Making a bootstrap see the offset charge of a Cooper-pair box with Josephson energy −2 cos φ − 0.25 cos 2φ

An island has H = 4(n − g)² + V in units of e²/2C, with V = −2 cos φ − 0.25 cos 2φ and offset charge g = 0.5. The phase has period 2π, and n = −i d/dφ counts Cooper pairs, with no cut-off. Bound the ground energy E₀.

Bounds, including those on the charging energy, ε and the shift, are rounded outwards (lower ones down, upper ones up). Gaps and percentages come from the printed numbers.

The charging energy is 4n² − 4n + 1. With u = exp(iφ), n − g has the same commutators as n, so squares alone can't prove more than the ground energy at g = 0. But charges are integers, which makes P = n(n − 1) nonnegative.

Subtracting
  1.9n(n − 1)
leaves the charging energy 2.1n² − 2.1n + 1, which is at least 0.475 for all real n. Its offset can only raise the energy, so E₀ ≥ 0.475 + min ε, where ε is the local energy of any exp F under 2.1n² + V. Take
  F = 0.77 cos φ − 0.02 cos 2φ
  ∂F = −0.77 sin φ + 0.04 sin 2φ
  ε = −0.624225 − 0.31832 cos φ + 0.204545 cos 2φ − 0.06468 cos 3φ + 0.00168 cos 4φ
A sum of squares proves ε ≥ −0.84, so E₀ ≥ −0.365. On the charge states −1, 0, 1, 2,
  H = [9, −1, −0.125, 0; −1, 1, −1, −0.125; −0.125, −1, 1, −1; 0, −0.125, −1, 9],
and the vector (0.12, 1, 1, 0.12) gives E₀ ≤ −0.1384.

Level L imposes ⟨O†O⟩ ≥ 0 on products of up to L of V's exponentials, or up to L − 1 and one charge, and ⟨O†PO⟩ ≥ 0 on products of up to L − 1. The duals are checked exactly. The gap is the distance to the best upper bound, relative to the shift E₀(g) − E₀(0) ≈ 0.334.

L | free moments | lower bound without P | with P | gap | seconds
1 | 8 | −0.51 | −0.35 | 0.63 | 0.01
2 | 20 | −0.475405 | −0.14092875 | 3.0×10⁻⁷ | 0.02

A trial state with |n| ≤ 30 gives E₀ ≤ −0.14092865. At g = 0, the last bound without P and a similar trial state put E₀(0) in [−0.475405, −0.47537799], so the shift lies in [0.3344492, 0.3344764]. At level 2 the heaviest term with P is about 2.5 O†PO, with O ≈ 1 − 0.1u − 0.1u⁻¹, rounded to tenths and without any smaller terms.

kept at level 2 (selected cases) | lower bound | part of the full gain
no P | −0.4755 | 0%
only ⟨P⟩ ≥ 0 | −0.3063 | 50.6%
everything | −0.1410 | 100%

The last optimum without P has ⟨n⟩ = g and ⟨n(n − 1)⟩ = −0.15, which no integer charge allows.

As the offset varies:

g | E₀, from level 2 and a trial state
0.1 | [−0.450289, −0.450202]
0.2 | [−0.379372, −0.379273]
0.3 | [−0.278777, −0.278756]
0.4 | [−0.182593, −0.182591]